Be³⁺ in a spherical cavity with a metal wall: local-energy bounds

In atomic units, H = −½∇² − 4/r + 4 − 0.5/(1 − r²) acts in the 3D continuum region r < 1, with ψ = 0 at r = 1. The last two terms are the potentials of the charge that the nucleus and the electron induce on the grounded wall. Bound E, the lowest level with ℓ = 1, from both sides. Levels are counted within that sector.

Bounds are rounded outwards (lower ones down, upper ones up). Gaps come from the printed numbers.

Put r = x and write the radial function as r f(x). On 0 < x < 1,
  Hf = [−(x − x³)f″ − (4 − 4x²)f′ − (8 − 7x − 8x² + 8x³)f]/(2x − 2x³).
The boundary condition is f(1) = 0. If f > 0 inside, E lies between the extremes of the local energy e = Hf/f (Barta). For e to stay finite, f needs f′(0) = −2f(0) (the cusp) and f″(1) = −(7/2)f′(1).

Degree 3 allows:
  f = (1 − x)(15 − 15x + 4x²) = 15 − 30x + 19x² − 4x³,
  f′ = −30 + 38x − 12x²,
  f″ = 38 − 24x,
  (2x − 2x³)·Hf = 155x − 290x² − 5x³ + 292x⁴ − 184x⁵ + 32x⁶,
  e = (155 + 20x − 120x² + 32x³)/(30 − 22x² + 8x³).
Expand both polynomials in x^j(1 − x)^(3 − j):
j | numerator | denominator | ratio
0 | 155 | 30 | 5.167
1 | 485 | 90 | 5.389
2 | 385 | 68 | 5.662
3 | 87 | 16 | 5.438
The denominators are positive, so f has no other zero and e is a weighted mean of the ratios. Rows 0 and 2, rounded outwards, prove 5.166 ≤ E ≤ 5.662. Subdivision sharpens that to 5.166 ≤ E ≤ 5.526, with e least at x = 0.

Degree 6 does better:
  f = (1 − x)(487 − 487x + 102x² + 49x³ − 27x⁴ + 4x⁵) = 487 − 974x + 589x² − 53x³ − 76x⁴ + 31x⁵ − 4x⁶,
  f′ = −974 + 1178x − 159x² − 304x³ + 155x⁴ − 24x⁵,
  f″ = 1178 − 318x − 912x² + 620x³ − 120x⁴,
  (2x − 2x³)·Hf = 5311x − 10576x² + 877x³ + 10547x⁴ − 7828x⁵ + 1305x⁶ + 612x⁷ − 280x⁸ + 32x⁹,
  e = (5311 + 46x − 4342x² + 1817x³ + 148x⁴ − 216x⁵ + 32x⁶)/(974 − 770x² + 302x³ + 44x⁴ − 46x⁵ + 8x⁶).
Expand both polynomials in x^j(1 − x)^(6 − j):
j | numerator | denominator | ratio
0 | 5311 | 974 | 5.45277
1 | 31912 | 5844 | 5.46064
2 | 75553 | 13840 | 5.45903
3 | 91129 | 16702 | 5.45617
4 | 59672 | 10940 | 5.45448
5 | 20259 | 3712 | 5.45770
6 | 2796 | 512 | 5.46094
Rows 0 and 6 prove 5.45277 ≤ E ≤ 5.46094.

The next level in the sector is Δ ≈ 17.7 higher. Polynomials fitted to flatten e about a numerical solution's energy, checked exactly, give:
degree | lower | upper | gap/Δ | seconds
5 | 5.441 | 5.471 | 0.0017 | 0.008
7 | 5.45704 | 5.45742 | 2.1e-5 | 0.01
9 | 5.457231 | 5.457245 | 7.9e-7 | 0.01

At E ≈ 5.457 the eigenfunction's series begins 1 − 2x + 1.21x² − 0.102x³ − 0.175x⁴ + 0.0951x⁵, and f/487 begins 1 − 2x + 1.21x² − 0.109x³ − 0.156x⁴ + 0.0637x⁵. The printed f of degree 6 has ⟨r⟩ ≈ 0.5507, against 0.5507 for the eigenfunction (both uncertified). Its bounds are 4.6e-4 Δ apart, while its mean energy agrees with E to 1e-8 Δ.

The sector's lowest level of H + gr² is concave in g, with slope ⟨r²⟩. Local-energy bounds put it above 5.490289 at g = 0.1, above 5.424149 at g = −0.1 and below 5.457238 at g = 0. The two chords give 0.33051 ≤ ⟨r²⟩ ≤ 0.33089.